Order of two Bloch levels at X in an orthorhombic lattice with space group Pnma

A particle in the infinite continuum has H = −∇² + V, with

V = 0.4 C₁ + 0.5 C₂ − 0.4 C₃
C₁ = sin y sin z
C₂ = cos x cos z
C₃ = sin 2x sin z

The coordinates are the phases bᵢ·r of the cell's reciprocal basis, so ∇² = ∂x² + 0.75∂y² + 1.25∂z², with energies in units of ħ²b₁²/2m. Reciprocal vectors G = (h, j, l) have integer entries, and |G|² = h² + 0.75j² + 1.25l².

At Bloch vector k = (1/2, 0, 0), sector A is odd under (x, y, z) → (−x + π, y + π, z + π) and (x, −y + π, z). Sector B is even under (−x + π, −y, z + π) and (−x + π, y + π, z + π). Bound their lowest levels, E_A and E_B, and Δ = E_B − E_A.

Bounds and percentage ranges are rounded outwards (lower limits down, upper ones up), and each term in a sum's upper bound is rounded up. Percentages and bounds on Δ come from the printed numbers.

Term by term V ≥ −(0.4×1 + 0.5×1 + 0.4×1) = −1.3, and subdividing the cell proves V ≥ v = −0.882.

Sector A has symmetrized waves of kinetic energy 1, 2.25, 2.25, …, of which nine are needed.

function | kinetic energy t | mean square
f₁ = cos(x/2) cos y + sin(x/2) cos y | 1 | 1/2
f₂ = cos(x/2 + z) cos y − sin(x/2 − z) cos y | 2.25 | 1/2
f₃ = sin(x/2 + z) cos y − cos(x/2 − z) cos y | 2.25 | 1/2
f₄ = cos(3x/2 + z) cos y + sin(3x/2 − z) cos y | 4.25 | 1/2
f₅ = sin(3x/2 + z) cos y + cos(3x/2 − z) cos y | 4.25 | 1/2
f₆ = sin(x/2 + z) sin 2y + cos(x/2 − z) sin 2y | 4.5 | 1/2
f₇ = cos(x/2 + z) sin 2y + sin(x/2 − z) sin 2y | 4.5 | 1/2
f₈ = cos(5x/2 + z) cos y − sin(5x/2 − z) cos y | 8.25 | 1/2
f₉ = sin(5x/2 + z) cos y − cos(5x/2 − z) cos y | 8.25 | 1/2

C₁f₁ = (1/4) f₆ − (1/4) f₇
C₂f₁ = (1/4) f₂ − (1/4) f₃ + (1/4) f₄ + (1/4) f₅
C₃f₁ = −(1/4) f₄ + (1/4) f₅ − (1/4) f₈ − (1/4) f₉
Vf₁ = 0.125 f₂ − 0.125 f₃ + 0.225 f₄ + 0.025 f₅ + 0.1 f₆ − 0.1 f₇ + 0.1 f₈ + 0.1 f₉

So f₁ has energy θ = 1, and squared couplings (after normalization) w₂ = 0.125² = 0.015625, w₃ = 0.125² = 0.015625, w₄ = 0.225² = 0.050625, w₅ = 0.025² = 0.000625, w₆ = 0.1² = 0.01, w₇ = 0.1² = 0.01, w₈ = 0.1² = 0.01 and w₉ = 0.1² = 0.01. W = V − v is nonnegative with mean 0.882 in f₁, so Cauchy–Schwarz gives W ≥ |Wf₁⟩⟨Wf₁|/⟨f₁, Wf₁⟩ (Aronszajn). This rank-one term lifts the lowest level of −∇² + v from 0.118 to at least E, for any E between that and the next level, 1.368, at which Σ w/(t + v − E) ≤ 0.882²/(E − 0.118) − 0.882. At E = 0.91 the left side is 0.03125/0.458 + 0.05125/2.458 + 0.02/2.708 + 0.02/6.458 ≤ 0.0683 + 0.0209 + 0.0074 + 0.0031 = 0.0997 and the right is at least 0.1002, so E_A ≥ 0.91. V averages 0 in f₄, so f₁ + u f₄ has energy (1 + 0.45 u + 4.25 u²)/(1 + u²), and u = −0.069 gives E_A ≤ 0.985.

Sector B starts at t = 0.25, 1, 1.5, …, of which nine are needed.

function | t | mean square
g₁ = cos(x/2) + sin(x/2) | 0.25 | 1
g₂ = cos(x/2 + z) − sin(x/2 − z) | 1.5 | 1
g₃ = sin(x/2 + z) − cos(x/2 − z) | 1.5 | 1
g₄ = sin(x/2 + z) sin y + cos(x/2 − z) sin y | 2.25 | 1/2
g₅ = cos(x/2 + z) sin y + sin(x/2 − z) sin y | 2.25 | 1/2
g₆ = cos(3x/2 + z) + sin(3x/2 − z) | 3.5 | 1
g₇ = sin(3x/2 + z) + cos(3x/2 − z) | 3.5 | 1
g₈ = cos(5x/2 + z) − sin(5x/2 − z) | 7.5 | 1
g₉ = sin(5x/2 + z) − cos(5x/2 − z) | 7.5 | 1

C₁g₁ = (1/2) g₄ − (1/2) g₅
C₂g₁ = (1/4) g₂ − (1/4) g₃ + (1/4) g₆ + (1/4) g₇
C₃g₁ = −(1/4) g₆ + (1/4) g₇ − (1/4) g₈ − (1/4) g₉
Vg₁ = 0.125 g₂ − 0.125 g₃ + 0.2 g₄ − 0.2 g₅ + 0.225 g₆ + 0.025 g₇ + 0.1 g₈ + 0.1 g₉

Here θ = 0.25, and w₂ = 0.125² = 0.015625, w₃ = 0.125² = 0.015625, w₄ = 0.2²/2 = 0.02, w₅ = 0.2²/2 = 0.02, w₆ = 0.225² = 0.050625, w₇ = 0.025² = 0.000625, w₈ = 0.1² = 0.01 and w₉ = 0.1² = 0.01. Now W has mean 0.882, and E = 0.11 lies between −0.632 and 0.118. The sum is 0.03125/0.508 + 0.04/1.258 + 0.05125/2.508 + 0.02/6.508 ≤ 0.062 + 0.032 + 0.021 + 0.004 = 0.119, against 0.882²/0.742 − 0.882 ≥ 0.166, so E_B ≥ 0.11. V averages 0 in g₆, so g₁ + u g₆ has energy (0.25 + 0.45 u + 3.5 u²)/(1 + u²), and u = −0.069 gives E_B ≤ 0.24.

So far −0.875 ≤ Δ ≤ −0.67, which already puts B lower. Now let P project on a sector's n functions of least kinetic energy, listed above or not. Ritz's upper bound ignores the rest. Schur's lower bound keeps the couplings to them, but lowers V to −0.882 among them. Aronszajn's lowers W = V + 0.882 ≥ 0 to WP(PWP)⁻¹PW, and also bounds the second level, which Temple's inequality needs.

sector | n | Ritz (upper) | Schur | Aronszajn | Temple | (upper − best lower)/splitting | time
A | 1 | 1.000 | 0.901 | 0.910 | 0.667 | 12% | 5 ms
A | 3 | 0.976 | 0.943 | 0.944 | 0.884 | 4.2% | 4 ms
A | 7 | 0.960 | 0.949 | 0.949 | 0.926 | 1.4% | 5 ms
A | 16 | 0.9543 | 0.9510 | 0.9510 | 0.9370 | 0.43% | 6 ms
A | 36 | 0.951426 | 0.951413 | 0.951413 | 0.951290 | 0.0017% | 8 ms
B | 1 | 0.25 | 0.11 | 0.11 | no bound | 18% | 4 ms
B | 4 | 0.226 | 0.168 | 0.172 | 0.047 | 7.1% | 5 ms
B | 9 | 0.206 | 0.181 | 0.182 | 0.099 | 3.1% | 5 ms
B | 20 | 0.1906 | 0.1872 | 0.1872 | 0.1596 | 0.45% | 7 ms
B | 45 | 0.187629 | 0.187565 | 0.187566 | 0.186640 | 0.0082% | 11 ms
B | 100 | 0.18757106 | 0.18757047 | 0.18757047 | 0.18755381 | 7.7×10⁻⁵% | 27 ms

Hence −0.76385553 ≤ Δ ≤ −0.76384194, and B is lower. Among all the levels at this k (uncertified), E_A is shared by bands 5 and 6 and E_B is shared by bands 1 and 2.

First-order perturbation theory gives Δ = −0.75. Second order gives 1 − 0.03125/1.25 − 0.05125/3.25 − 0.02/3.5 − 0.02/7.25 ≈ 0.95076 for A, which is provably too low, by 0.085% to 0.088% of |Δ|. For B it gives 0.25 − 0.03125/1.25 − 0.04/2 − 0.05125/3.25 − 0.02/7.25 ≈ 0.18647, which is provably too low, by about 0.14% of |Δ|.

Against E_B ≈ 0.18757, at n = 9 the Ritz value, 0.20587, is 0.01830 too high and the Schur bound, 0.18184, is 0.00573 too low. The omitted part of the state has mean kinetic energy 3.8 and mean potential −0.04 (uncertified), where the bound assumes −0.882. Giving every omitted function the least of their kinetic energies, 3.5, makes the Schur bound 0.17639, which multiplies its error by 2.0. Using the floor −1.3 instead makes the Schur bound 0.17738, which multiplies its error by 1.8.